N-representability conditions along a potential curve: starting from 8 electrons in 7 orbitals of the cation N#C[CH+]O with its C2–C3 bond stretched to 1.60 Å

We compare three geometries.
A. The cation C₂H₂NO⁺ (SMILES N#C[CH+]O, with its heavy atoms numbered from the left), with its C2–C3 bond stretched from 1.42 to 1.60 Å. It lies in the xy plane. Bond lengths in Å: N–C2 1.15; C3–O 1.23.
B. The cation C₂H₂NO⁺, with its C2–C3 bond stretched from 1.42 to 1.85 Å. It lies in the xy plane. Bond lengths in Å: N–C2 1.15; C3–O 1.24.
C. The cation C₂H₂NO⁺, with its C2–C3 bond stretched from 1.42 to 2.20 Å. It lies in the xy plane. Bond lengths in Å: N–C2 1.15; C3–O 1.23.

We keep 8 electrons in 7 atom-centred combinations of RHF/6-31G orbitals, and freeze the other 20. They are 1 = pz(C3), 2 = pz(O), 3 = sp(C2→C3), 4 = sp(C3→C2), 5 = sp(N), 6 = p(N), 7 = p(C2).

H = Σ h_pq E_pq + ½ Σ (pq|rs)(E_pq E_rs − δ_qr E_ps), where E_pq = a_p†a_q + b_p†b_q, and a and b annihilate up and down electrons. Our bounds are for this finite model, defined by these rounded integrals, with h_pq = h_qp, (pq|rs) = (qp|rs) = (rs|pq) and all others zero. Repulsion integrals under 3 were replaced by their mean field. All energies are in millihartree. H leaves out the nuclear repulsion and the frozen electrons' energy, which change with the geometry, so only the gaps can be compared between geometries. Each integral is given at A/B/C.
h11 = −2799/−2674/−2530, h22 = −2742/−2694/−2635, h33 = −3324/−3193/−3021, h44 = −3077/−2931/−2739, h55 = −3321/−3254/−3190, h66 = −3192/−3118/−3040, h77 = −3051/−2929/−2789, h12 = −133/−135/−139, h34 = −397/−243/−118, h35 = 22/28/39, h36 = 0/2/2, h37 = 24/16/11, h45 = −10/−8/−7, h46 = −1/−2/−2, h47 = 9/10/4, h56 = 5/1/1, h57 = 1/1/0, h67 = −146/−147/−152
(11|11) = 626/634/638, (11|22) = 358/360/361, (11|33) = 374/331/284, (11|44) = 616/598/574, (11|55) = 179/161/144, (11|66) = 197/176/155, (11|77) = 303/268/230, (22|22) = 826/829/830, (22|33) = 239/224/207, (22|44) = 349/349/348, (22|55) = 133/125/116, (22|66) = 144/134/123, (22|77) = 203/187/167, (33|33) = 810/756/695, (33|44) = 486/422/353, (33|55) = 282/277/271, (33|66) = 321/315/310, (33|77) = 627/603/577, (44|44) = 811/753/690, (44|55) = 191/176/159, (44|66) = 212/194/174, (44|77) = 364/322/275, (55|55) = 789/787/785, (55|66) = 682/682/682, (55|77) = 322/320/319, (66|66) = 763/765/765, (66|77) = 374/373/372, (77|77) = 642/639/638
(12|12) = 4/4/4, (14|14) = 65/60/52, (34|34) = 11/9/8, (36|36) = 0/3/4, (37|37) = 86/81/75, (56|56) = 100/101/103, (57|57) = 3/3/3, (67|67) = 5/5/5
(11|12) = −3/−3/0, (11|34) = −12/−14/−15, (11|35) = 7/6/6, (11|45) = −5/−5/−5, (11|67) = −5/−4/−3, (22|12) = −14/−15/−15, (22|34) = −13/−17/−21, (22|35) = 4/4/4, (22|37) = −10/−8/−6, (22|45) = −3/−3/−4, (22|47) = −5/−4/0, (22|56) = −3/0/0, (33|12) = −7/−5/−3, (33|34) = 9/0/−3, (33|35) = 22/19/16, (33|45) = −5/−4/−3, (33|67) = −18/−17/−15, (44|12) = −9/−7/−6, (44|34) = 0/−7/−10, (44|35) = 11/10/8, (44|45) = −6/−6/−6, (44|67) = −8/−6/−5, (55|35) = −5/−5/−7, (55|67) = −21/−20/−19, (66|34) = 0/0/−3, (66|35) = −4/−6/−10, (66|67) = −14/−14/−13, (77|12) = −5/−3/0, (77|34) = 0/−4/−7, (77|35) = 10/9/6, (77|37) = 4/3/0, (77|45) = −5/−4/−3, (77|67) = −8/−8/−7
(14|24) = −4/−3/−3, (36|37) = −10/−9/−9, (36|56) = −8/−10/−12, (37|47) = 3/0/0, (37|56) = 7/7/7, (37|57) = −7/−6/−6, (56|57) = −10/−10/−10

We want one set of conditions that bounds the energy E of the lowest singlet well at all three geometries. Which are needed where? The variational 2-RDM (two-electron reduced density matrix) lower bound, or bootstrap, is a semidefinite program. Its unknowns are the one- and two-body moments (expectation values), and it minimizes ⟨H⟩ under conditions that the true state meets. The moments that it finds, the minimizer, need not be those of any state. They can be taken real, and averaged over spin rotations and the changes of orbitals' signs that leave H unchanged. We start with the sum rules ⟨N⟩ = 8, ⟨E_pq N⟩ = 8⟨E_pq⟩ and ⟨S²⟩ = 0, and with ⟨O†O⟩ ≥ 0 for every O that removes two electrons (the P condition), adds two (Q) or moves one (G). At each step we try further conditions, going on to larger ones, up to a limit, if none gains much. We shortlist them by their results, and from that list keep the cheapest that lowers the largest gap at least three quarters as much as the best.

For orbital 1, say, α1 = a1†a1, β1 = b1†b1, α1′ = 1 − α1, n1 = E11, m1 = 2 − n1, q1 = n1 − 1, S1 is its spin, and z1 and s1 project on zero and single occupation. Numbers are computed in floating point unless they are called proved. Proved bounds are rounded outwards. Unproved energies and gains can be off by 1 in their last digit, as we round them so that they add up. Working uses the printed numbers, an expectation value given without working uses the unrounded moments, and a 0 may be a small number rounded.

The upper bounds come from trial states. Their main configurations are given as the number of electrons in each orbital, with their weights rounded down.
At A, the lowest singlet eigenvector is at −16758.744, with 0211211 21.1%, 1111211 17.7%, 0202211 7.6%, 0220211 6.6%, 1120211 6.4%, 1102211 5.5%.
At B, the lowest singlet eigenvector is at −16102.039, with 0211211 22.1%, 1111211 19.4%, 0202211 6.8%, 1120211 5.8%, 0220211 5.5%, 0211202 5.3%.
At C, the lowest singlet eigenvector is at −15420.779, with 0211211 24.2%, 1111211 21.2%, 0211202 5.7%, 0202211 5.6%, 0211220 5.3%, 1111220 5.0%.

Step 1. P, Q and G leave gaps of 5.331, 7.028 and 9.236.

We look at A. We show a few of the moments, rounded, in units of 10⁻⁴. We mostly pick ones that differ a lot from the trial state's, or that a test below depends on.
moment | meaning | trial state | minimizer
q7 | excess electrons in p(C2) | −71 | −98
m5q6 | holes in sp(N) times excess electrons in p(N) | 68 | 106
S1·S6 | spin correlation of pz(C3) and p(N) | 13 | −72
S2·S6 | spin correlation of pz(O) and p(N) | −12 | 68
S2·S7 | spin correlation of pz(O) and p(C2) | 13 | −78
E35 | an electron from sp(N) to sp(C2→C3) | −1242 | −1288
E41² | a pair from pz(C3) to sp(C3→C2) | −122 | −221
Against the trial state, the minimizer changes the terms of H that move no electrons by −7.56. Among the others, it saves most on moving a pair from pz(C3) to sp(C3→C2) (−0.64), then an electron from sp(N) to sp(C2→C3) (−0.47), then a pair from sp(N) to p(N) (−0.47).

To find the numbered tests, we scan thousands of simple inequalities at the minimizer, and pick a few that it breaks, favouring short ones with a large estimated gain. For contrast, we sometimes add one that it meets.

(1) The spin of p(C2) can couple to p(N) only while that holds one electron, and S6·S7 is −¾ in a singlet and ¼ in a triplet. So S6·S7 ≥ −¾ s6.
⟨¾ s6 + S6·S7⟩ = ¾(6758) + (−5064) = 4.5, so it holds. The trial state gives 22.1.

(2) X = m5 − q6 − q7, or 4 less the electrons in sp(N), p(N) and p(C2), takes integer values, so X² ≥ X.
⟨X⟩ = ⟨m5 − q6 − q7⟩ = 241 − 118 − (−98) = 221
⟨X²⟩ = ⟨2 + m5 + 2 z5 − s6 − s7 − 2 m5q6 − 2 m5q7 + 2 q6q7⟩ = 20000 + 241 + 2(25) − 6758 − 6767 − 2(106) − 2(−10) + 2(−3194) = 186
⟨½X(X − 1)⟩ = ½(186) − ½(221) = −17.5, which is impossible. The trial state gives 7.4. Mixing in 17.5/24.9 ≈ 70% of the trial state would repair it, so alone it can close at most that much of the gap.

We look at B.
moment | meaning | trial state | minimizer
S2·S6 | spin correlation of pz(O) and p(N) | −17 | 88
S2·S7 | spin correlation of pz(O) and p(C2) | 18 | −98
S6·S7 | spin correlation of p(N) and p(C2) | −5039 | −5077
E35 | an electron from sp(N) to sp(C2→C3) | −1645 | −1720
E76n7 | an electron from p(N) to p(C2), times electrons in p(C2) | 4626 | 4567
Against the trial state, the minimizer changes the terms of H that move no electrons by −10.66. Among the others, it saves most on moving an electron from sp(N) to sp(C2→C3) (−0.77), then a pair from pz(C3) to sp(C3→C2) (−0.76), then a pair from sp(N) to p(N) (−0.74).

Erdahl's T2 condition is ⟨O†O + OO†⟩ ≥ 0 for any sum O of products of a creator followed by two annihilators. The three-body terms cancel.
(3) This tests the amplitude for moving an electron from p(N) to p(C2) with the T2 operators u = b7†a6a7, v = b6†a6a7 and w = b3†a3a6, writing (u,v) for ⟨u†v + vu†⟩.
(u,u) = ⟨α6α7β7′ + α6′α7′β7⟩ = ⟨½ s7 + ⅔ S6·S7⟩ = ½(6797) + ⅔(−5077) ≈ 13.8
(v,v) = ⟨α6β6′α7 + α6′β6α7′⟩ = ⟨½ s6 + ⅔ S6·S7⟩ = ½(6775) + ⅔(−5077) ≈ 2.8
(w,w) = ⟨α3β3′α6 + α3′β3α6′⟩ = ⟨½ s3 + ⅔ S3·S6⟩ = ½(6383) + ⅔(−417) = 2913.5
(u,v) = ⟨b7†b6 − b7†b6α6 − b7†b6α7⟩ = ⟨−½ E76n7 + ½ E76m6⟩ = −½(4567) + ½(4597) = 15
(u,w) = ⟨a3†b7†b3a7⟩ = ⟨−⅔ S3·S7⟩ = −⅔(424) ≈ −283
(v,w) = ⟨a7†b3†b6a3⟩ = ⟨⅙ E76 + ⅙ E76q3 + ⅓ E36E73⟩ = ⅙(9216) + ⅙(211) + ⅓(−4725) ≈ −3.8
For O = 11u − 7v + w, (O,O) = 121(13.8) + 49(2.8) + 2913.5 − 154(15) + 22(−283) − 14(−3.8) ≈ −3762, which is impossible. The trial state gives 2310.

We look at C.
moment | meaning | trial state | minimizer
m5q6 | holes in sp(N) times excess electrons in p(N) | 198 | 330
S1·S3 | spin correlation of pz(C3) and sp(C2→C3) | −217 | −451
S1·S4 | spin correlation of pz(C3) and sp(C3→C2) | 211 | 411
E65² | a pair from sp(N) to p(N) | −353 | −473
E76n7 | an electron from p(N) to p(C2), times electrons in p(C2) | 4546 | 4405
Against the trial state, the minimizer changes the terms of H that move no electrons by −15.71. Among the others, it saves most on moving a pair from sp(N) to p(N) (−1.24), then a pair from sp(C2→C3) to p(C2) (−0.95), then an electron from sp(N) to sp(C2→C3) (−0.69).

(4) This tests the amplitude for moving an electron from p(N) to p(C2) with the T2 operators u = b6†a6a7, v = b7†a6a7 and w = b3†a3a7.
(u,u) = ⟨α6β6′α7 + α6′β6α7′⟩ = ⟨½ s6 + ⅔ S6·S7⟩ = ½(6773) + ⅔(−5048) ≈ 21.2
(v,v) = ⟨α6α7β7′ + α6′α7′β7⟩ = ⟨½ s7 + ⅔ S6·S7⟩ = ½(6815) + ⅔(−5048) ≈ 42
(w,w) = ⟨α3β3′α7 + α3′β3α7′⟩ = ⟨½ s3 + ⅔ S3·S7⟩ = ½(6995) + ⅔(590) ≈ 3891
(u,v) = ⟨b7†b6 − b7†b6α6 − b7†b6α7⟩ = ⟨−½ E76n7 + ½ E76m6⟩ = −½(4405) + ½(4486) = 40.5
(u,w) = ⟨−a3†b6†b3a6⟩ = ⟨⅔ S3·S6⟩ = ⅔(−599) ≈ −399
(v,w) = ⟨−a3†b7†b3a6⟩ = ⟨−⅙ E76 − ⅙ E76q3 − ⅓ E36E73⟩ = −⅙(9109) − ⅙(316) − ⅓(−4751) ≈ 12.8
For O = 10u − 5v + w, (O,O) = 100(21.2) + 25(42) + 3891 − 100(40.5) + 20(−399) − 10(12.8) = −5097, which is impossible. The trial state gives 2260.

(5) An odd number of electrons in sp(N), p(N) and p(C2) leaves a net spin. With Y = m5 − q6 − q7 − 1 and T = S5 + S6 + S7, Y + 2Tz is odd, so its square is at least 1, and averaging over rotations gives 3Y² + 4T² ≥ 3.
⟨Y²⟩ = ⟨3 − m5 + 2 q6 + 2 q7 + 2 z5 − s6 − s7 − 2 m5q6 − 2 m5q7 + 2 q6q7⟩ = 30000 − 722 + 2(66) + 2(−180) + 2(39) − 6773 − 6815 − 2(330) − 2(−177) + 2(−3133) = 8968
⟨T²⟩ = ⟨¾ s5 + ¾ s6 + ¾ s7 + 2 S5·S6 + 2 S5·S7 + 2 S6·S7⟩ = ¾(644) + ¾(6773) + ¾(6815) + 2(37) + 2(−44) + 2(−5048) = 564
⟨3Y² + 4T² − 3⟩ = 3(8968) + 4(564) − 30000 = −840, which is impossible. The trial state gives 504.

(6) W = 8 S6·S7 + 3 S3·S6 vanishes unless p(N) has an unpaired electron. If only orbital 7 has one too, W ≥ −6, and if only 3 has, W ≥ −9/4. If both have, W is 11/4 in the quartet and −25/4 or ¾ in the doublets. So W ≥ −(25/4) s6.
⟨(25/4) s6 + 8 S6·S7 + 3 S3·S6⟩ = (25/4)(6773) + 8(−5048) + 3(−599) ≈ 150, so it holds. The trial state gives 723.

T1 is like T2, but for products of three annihilators. T2′ extends T2 by letting each of its two squares add its own single annihilators, on any of the same orbitals, to O. Braces limit O to some orbitals. Three sets in braces give the orbitals for each of O's three factors. Doublet or quartet limits O to that spin. We can ask that a few orbitals have a positive reduced density matrix, with only the electron numbers and spins that the other orbitals can complete. Its higher moments are new unknowns, shared with any other condition on those orbitals.
A condition's cost is its number of Lagrange multipliers: one for an equation or inequality, and r(r + 1)/2 for each spin block with r rows, which makes 3724 for P, Q and G. Its gain is the rise in the bound when we add it and solve again.
To search for good orbitals for a type of condition, we estimate the gains of many choices at one geometry, solve with up to three of the most promising, and list the best at that geometry. Other candidates may just take the orbitals of a numbered test. In all we solve with 23 conditions, and list 13.
condition | cost | gain at A | gain at B | gain at C | largest gap
(2) alone | 1 | 0.121 | 0.435 | 0.903 | 8.333
(2) for every choice of orbitals | 35 | 0.121 | 0.435 | 0.903 | 8.333
(5) for every choice of orbitals | 35 | 0.052 | 0.305 | 0.589 | 8.647
density matrix of {3,6,7} | 105 | 0.753 | 1.411 | 2.482 | 6.754
density matrix of {5,6,7} | 105 | 0.133 | 0.584 | 1.562 | 7.674
T2 on {6,7}†{3,6}{3,7} | 126 | 0.263 | 0.637 | 1.061 | 8.175
doublet T2 on {6,7}†{3,4}{6,7} | 136 | 0.680 | 1.124 | 1.309 | 7.927
(4) for every choice of orbitals | 210 | 0.100 | 0.492 | 0.905 | 8.331
T1 on {3,5,6,7} | 220 | 0.315 | 1.028 | 2.250 | 6.986
T2 on {3,6,7} | 423 | 0.344 | 0.819 | 1.469 | 7.767
T1 on {3,4,6}{3,4,7}{3,5,7} | 520 | 1.996 | 2.677 | 3.364 | 5.872
T2′ on {3,6,7} | 606 | 0.378 | 0.853 | 1.657 | 7.579
T1 on {3,5,6}{3,4,5,6}{3,4,6,7} | 685 | 2.195 | 2.886 | 3.672 | 5.564
We keep T1 on {3,4,6}{3,4,7}{3,5,7}, and the gaps become 3.335, 4.351 and 5.872.

Step 2. The largest gap is at C.
moment | meaning | trial state | minimizer
q1 | excess electrons in pz(C3) | −5133 | −5027
q2q4 | excess electrons in pz(O) times excess electrons in sp(C3→C2) | 366 | 489
S1·S4 | spin correlation of pz(C3) and sp(C3→C2) | 211 | 382
S1·S6 | spin correlation of pz(C3) and p(N) | 23 | −94
E65² | a pair from sp(N) to p(N) | −353 | −431

(7) This tests the amplitude for moving two electrons from pz(C3) to sp(C2→C3) and sp(C3→C2) with the T2 operators u = E41a2, v = E42a1 and w = E13a2.
(u,u) = ⟨½ + ½ q1q2 − ½ q1q4 − ½ q2q4 − 2 S1·S4⟩ = 1569
(v,v) = ⟨½ + ½ q1q2 − ½ q1q4 − ½ q2q4 − 2 S2·S4⟩ = 3115
(w,w) = ⟨½ − ½ q1q2 − ½ q1q3 + ½ q2q3 − 2 S1·S3⟩ = 8363
(u,v) = ⟨−¼ − ¼ q1q2 + ¼ q1q4 + ¼ q2q4 − S1·S2 + S1·S4 + S2·S4⟩ = 2262
(u,w) = ⟨E31E41⟩ = −315
(v,w) = ⟨−½ E31E41⟩ = 158
For O = 17u − 12v + w, (O,O) = 289(1569) + 144(3115) + 8363 − 408(2262) + 34(−315) − 24(158) = −27034, which is impossible. The trial state gives 23575.

(8) X = q1 + q2, the electrons in pz(C3) and pz(O) less 2, takes integer values, so X² ≥ X.
⟨X⟩ = ⟨q1 + q2⟩ = −5027 + 5085 = 58
⟨X²⟩ = ⟨2 − s1 − s2 + 2 q1q2⟩ = 20000 − 4632 − 4625 + 2(−5358) = 27
⟨½X(X − 1)⟩ = ½(27) − ½(58) = −15.5, which is impossible. The trial state gives 3.8.

We solve with 17 conditions, and list 9.
condition | cost | gain at A | gain at B | gain at C | largest gap
density matrix of {1,2} | 15 | 0.020 | 0.065 | 0.082 | 5.790
(8) for every choice of orbitals | 21 | 0.020 | 0.065 | 0.082 | 5.790
T2 on {1,4}†{2}{1,3} | 46 | 0.150 | 0.218 | 0.202 | 5.670
T2′ on {1,2} | 81 | 0.000 | 0.000 | 0.000 | 5.872
doublet T2 on {1,3,4,5}†{2}{1,2,4} | 210 | 0.514 | 0.765 | 0.874 | 4.998
T1 on {1,4}{1,2,3}{1,2,4,5} | 423 | 0.958 | 1.302 | 1.622 | 4.250
quartet T2 on {1,2,3,4,5}†{1,3,4}{2,3,4} | 465 | 0.712 | 0.973 | 0.945 | 4.927
T2′ on {1,2,4} | 606 | 0.574 | 0.892 | 1.207 | 4.665
T2 on {1,2,3,4}†{1,2}{1,2,4} | 606 | 0.656 | 0.916 | 1.086 | 4.786
We keep T1 on {1,4}{1,2,3}{1,2,4,5}, and the gaps become 2.377, 3.049 and 4.250.

Step 3. The largest gap is at C.
moment | meaning | trial state | minimizer
S1·S7 | spin correlation of pz(C3) and p(C2) | −26 | 107
S2·S6 | spin correlation of pz(O) and p(N) | −21 | 122
S3·S6 | spin correlation of sp(C2→C3) and p(N) | −478 | −644
E65² | a pair from sp(N) to p(N) | −353 | −436
E73² | a pair from sp(C2→C3) to p(C2) | −110 | −188

(9) This tests the amplitude for moving a pair from p(N) to p(C2) with the T2 operators u = b3†a6a7, v = b6†a3a7 and w = b7†a3a6.
(u,u) = ⟨β3′α6α7 + β3α6′α7′⟩ = ⟨¼ − ¼ q3q6 − ¼ q3q7 + ¼ q6q7 + ⅓ S3·S6 + ⅓ S3·S7 + ⅓ S6·S7⟩ = 16
(v,v) = ⟨α3β6′α7 + α3′β6α7′⟩ = ⟨¼ − ¼ q3q6 + ¼ q3q7 − ¼ q6q7 + ⅓ S3·S6 + ⅓ S3·S7 + ⅓ S6·S7⟩ = 1409
(w,w) = ⟨α3α6β7′ + α3′α6′β7⟩ = ⟨¼ + ¼ q3q6 − ¼ q3q7 − ¼ q6q7 + ⅓ S3·S6 + ⅓ S3·S7 + ⅓ S6·S7⟩ = 1800
(u,v) = ⟨−a6†b6†b3a3⟩ = ⟨−½ E63²⟩ = 33
(u,w) = ⟨a7†b7†b3a3⟩ = ⟨½ E73²⟩ = −94
(v,w) = ⟨−a7†b7†b6a6⟩ = ⟨−½ E76²⟩ = −1550
For O = 2u + v + w, (O,O) = 4(16) + 1409 + 1800 + 4(33) + 4(−94) + 2(−1550) = −71, which is impossible. The trial state gives 75. So alone it can close at most 71/146 ≈ 49% of the gap.

We solve with 20 conditions, and list 9.
condition | cost | gain at A | gain at B | gain at C | largest gap
(9) alone | 1 | 0.000 | 0.017 | 0.032 | 4.218
(9) with any coefficients | 6 | 0.002 | 0.018 | 0.035 | 4.215
T1 on {3,5,6,7} | 220 | 0.111 | 0.151 | 0.594 | 3.656
quartet T2 on {3,5,6,7}†{3,6,7}{4,6,7} | 300 | 0.129 | 0.314 | 0.713 | 3.537
T2′ on {1,2,4} | 606 | 0.050 | 0.126 | 0.308 | 3.942
doublet T2 on {5,6,7}†{6,7}{3,4,5} | 666 | 0.035 | 0.064 | 0.134 | 4.116
T2 on {3,6,7}†{6,7}{3,4,7} | 681 | 0.108 | 0.269 | 0.510 | 3.740
quartet T2 on {3,5,6,7}†{3,5,6,7}{4,5,6,7} | 820 | 0.257 | 0.470 | 1.062 | 3.188
T1 on {3,4,5,6,7} | 875 | 0.398 | 0.596 | 1.298 | 2.952
We keep quartet T2 on {3,5,6,7}†{3,5,6,7}{4,5,6,7}, and the gaps become 2.120, 2.579 and 3.188.

Step 4. The largest gap is at C.
moment | meaning | trial state | minimizer
S1·S6 | spin correlation of pz(C3) and p(N) | 23 | −187
S2·S6 | spin correlation of pz(O) and p(N) | −21 | 182
S2·S7 | spin correlation of pz(O) and p(C2) | 24 | −185
E65² | a pair from sp(N) to p(N) | −353 | −409
E73² | a pair from sp(C2→C3) to p(C2) | −110 | −193

We solve with 24 conditions, and list 9.
condition | cost | gain at A | gain at B | gain at C | largest gap
T1 on {3,5,6,7} | 220 | 0.148 | 0.199 | 0.245 | 2.943
quartet T2 on {1,2,4,6,7}†{1,6,7}{2,6,7} | 465 | 0.009 | 0.006 | 0.003 | 3.185
T2′ on {1,2,4} | 606 | 0.036 | 0.080 | 0.075 | 3.113
T1 on {1,4}{1,3,4,7}{2,3,4,5,6,7} | 1675 | 0.400 | 0.283 | 0.158 | 3.030
T1 on {1,3}{2,3,4,6}{1,3,4,5,7} | 1716 | 0.367 | 0.266 | 0.055 | 3.133
T1 on {1,3,4,5,6,7} | 2695 | 0.611 | 0.598 | 0.700 | 2.488
T2′ on {3,5,6,7} | 2928 | 0.399 | 0.576 | 0.932 | 2.256
T1 on {1,3,4,7}{1,3,4,6,7}{2,3,4,5,6,7} | 4381 | 0.702 | 0.616 | 0.534 | 2.654
T2′ on {3,4,5,6,7}†{3,5,6,7}{3,5,6,7} | 4560 | 0.541 | 0.753 | 1.173 | 2.015
We keep T2′ on {3,5,6,7}, and the gaps become 1.721, 2.003 and 2.256.

Step 5. The largest gap is at C.
moment | meaning | trial state | minimizer
S1·S6 | spin correlation of pz(C3) and p(N) | 23 | −157
S2·S6 | spin correlation of pz(O) and p(N) | −21 | 151
S2·S7 | spin correlation of pz(O) and p(C2) | 24 | −154
E35 | an electron from sp(N) to sp(C2→C3) | −2180 | −2232
E73² | a pair from sp(C2→C3) to p(C2) | −110 | −179

We solve with 13 conditions, and list 9.
condition | cost | gain at A | gain at B | gain at C | largest gap
density matrices of {1,2,3,4} and {3,4,5,7} | 1804 | 0.845 | 0.895 | 0.931 | 1.325
T2 on {2,3,4,5}†{1,2,3}{1,2,3,4} | 2130 | 0.173 | 0.261 | 0.298 | 1.958
T1 on {1,2,3,4,5,7} | 2695 | 0.370 | 0.309 | 0.268 | 1.988
T1 on {1,3,4,5,6,7} | 2695 | 0.346 | 0.298 | 0.266 | 1.990
quartet T2 on {1,2,3,4,6}†{1,3,4,6,7}{2,3,4,6,7} | 2850 | 0.267 | 0.224 | 0.112 | 2.144
quartet T2 on {1,2,3,4,6,7} | 4095 | 0.322 | 0.267 | 0.131 | 2.125
T1 on {1,2,4}{1,2,3,4,6,7}{2,3,4,5,6,7} | 4501 | 0.593 | 0.489 | 0.393 | 1.863
quartet T2 on {2,3,5,6,7}†{1,3,4,5,6,7}{2,3,4,5,6,7} | 5565 | 0.324 | 0.265 | 0.177 | 2.079
all of T1 | 6958 | 0.765 | 0.721 | 0.633 | 1.623
We keep the density matrices of {1,2,3,4} and {3,4,5,7}, and the gaps become 0.876, 1.108 and 1.325.

In one more step we find no promising test that differs much from the earlier ones. We solve with 8 conditions, but the one that we would keep lowers the largest gap by only 12%. We stop without it.

The non-parallelity error, the largest gap less the smallest, has gone from 3.905 to 0.449. For comparison, P, Q and G would leave 1.199, 1.718 and 2.312 with all of T1 at a cost of 6958, or 0.060, 0.130 and 0.264 with all of T2′ at a cost of 74781.

For the conditions that we kept, the Lagrange multipliers write H as a constant plus terms with nonnegative expectation values (a sum-of-squares certificate, too long to print). Rounding them and the trial states, checking in exact arithmetic and rounding the result outwards proves −16759.621 ≤ E(A) ≤ −16758.744, −16103.147 ≤ E(B) ≤ −16102.038 and −15422.105 ≤ E(C) ≤ −15420.778.
Evaluating the certificate in the trial state shows where the remaining gap at C is, rounded so as to add up: 0.004 in P, 0.057 in Q, 0.697 in G, 0.076 in T1 on {3,4,6}{3,4,7}{3,5,7}, 0.002 in T1 on {1,4}{1,2,3}{1,2,4,5}, 0.053 in quartet T2 on {3,5,6,7}†{3,5,6,7}{4,5,6,7}, 0.183 in T2′ on {3,5,6,7} and 0.253 in the density matrices of {1,2,3,4} and {3,4,5,7}.